A Landau-level droplet of seven bosons at L = 49 with Gaussian repulsion: bounds from smaller clusters

Seven bosons in the plane are restricted to one Landau level, with orbitals of angular momentum 0, 1, 2, … and total angular momentum L = 49, which leaves 16,475 states. A pair of relative angular momentum m (even) has the energy V_m = (1/2)^m, as for a Gaussian potential in the lowest level. Bound the least interaction energy E.

Bounds are rounded outwards (lower ones down, upper ones up), the certificate's constant down, and the first term of each S(x) up. Gaps come from the printed numbers.

The energy is Σ V_m n_m, where n_m ≥ 0 is the mean number of pairs with that m, so conditions on the n_m bound it from below. The m of the 21 pairs sum to 7/2 times the part of L that isn't in the centre of mass, so Σ m n_m ≤ 7·49/2 = 171.5, a mean m ≤ 49/6. The optimum, on the convex hull of V_m, is n₈ = 19.25 and n₁₀ = 1.75, with V₈ = 1/256 and V₁₀ = 1/1024, so E ≥ 19.25·(1/256) + 1.75·(1/1024) → 0.07.

The guiding-centre structure factor at wave number √x is a mean square. Averaged over directions, that says S(x) = 3.5 exp(x/2) + Σ n_m L_m(x) ≥ 0, with Laguerre's L_m. With the first term rounded up, that optimum has S(0.4) ≈ 4.28 + 19.25·(−0.487) + 1.75·(−0.476) ≈ −5.9. Imposing it at 19 points up to x = 5 gives 0.76, at n₄ ≈ 11.93, n₆ ≈ 1.48, n₁₄ ≈ 3.32 and n₁₆ ≈ 4.28 (rounded afterwards). The rounded certificate is V_m ≥ 0.175 − 0.01187 m + 0.1754 L_m(0.5) + 0.01298 L_m(1.2) for m = 0, 2, …, 48, so E ≥ 21·0.175 − 0.01187·171.5 − 0.1754·4.5 − 0.01298·6.38 ≥ 0.76.

Clusters give another bound. Let e_k(M) be the least energy of k particles with angular momentum M. Any k of the seven have the same energy per pair as the whole, and a mean internal M ≤ 49(k − 1)/6, so the lower convex hull of e_k over all M ≤ 49 bounds that energy. Only M near the mean are listed, but the hull also takes in the others, bounded by diagonalization or by the hull for k − 1.
k = 3, mean M ≤ 49/3: for M = 12 to 21, e₃ ≥ 0.0867, 0.0867, 0.0867, 0.0359, 0.0359, 0.0359, 0.0143, 0.0143, 0.0143, 0.0058. The hull rests on M = 15 and 18, so E ≥ (21/3)·[(5/9)·0.0359 + (4/9)·0.0143] ≥ 0.18.
k = 4, mean M ≤ 49/2: for M = 20 to 29, e₄ ≥ 0.244, 0.244, 0.2426, 0.2426, 0.1295, 0.1295, 0.1275, 0.1275, 0.0722, 0.0722. The hull rests on M = 24 and 28, so E ≥ (21/6)·[(7/8)·0.1295 + (1/8)·0.0722] ≥ 0.42.

From above, the best single configuration, in the orbitals 0² 8⁴ 17¹ (exponents are occupations), has n₀, n₂, …, n₁₄ ≈ 2.50, 3.06, 5.32, 2.59, 1.45, 1.48, 0.98, 0.68 and, from all its unrounded n_m, E ≤ 3.65. Diagonalization gives 0.03, 3.97, 4.75, 2.74, 1.70, 1.62, 1.74, 1.57 and E ≤ 1.38, with one unit of L in the centre of mass.
bound | largest matrix | E ≥ | gap/1.38 | time
pairs | 1 | 0.07 | 95% | –
pairs and S(x) | 1 | 0.76 | 45% | 30 ms
k = 3 | 48 | 0.18 | 87% | 20 ms
k = 4 | 378 | 0.42 | 70% | 0.1 s

For L = 46 to 51, the best of these methods, rerun at each L, put E in [0.94, 1.59], [0.87, 1.47], [0.81, 1.38], [0.76, 1.38], [0.72, 1.37], [0.68, 1.32].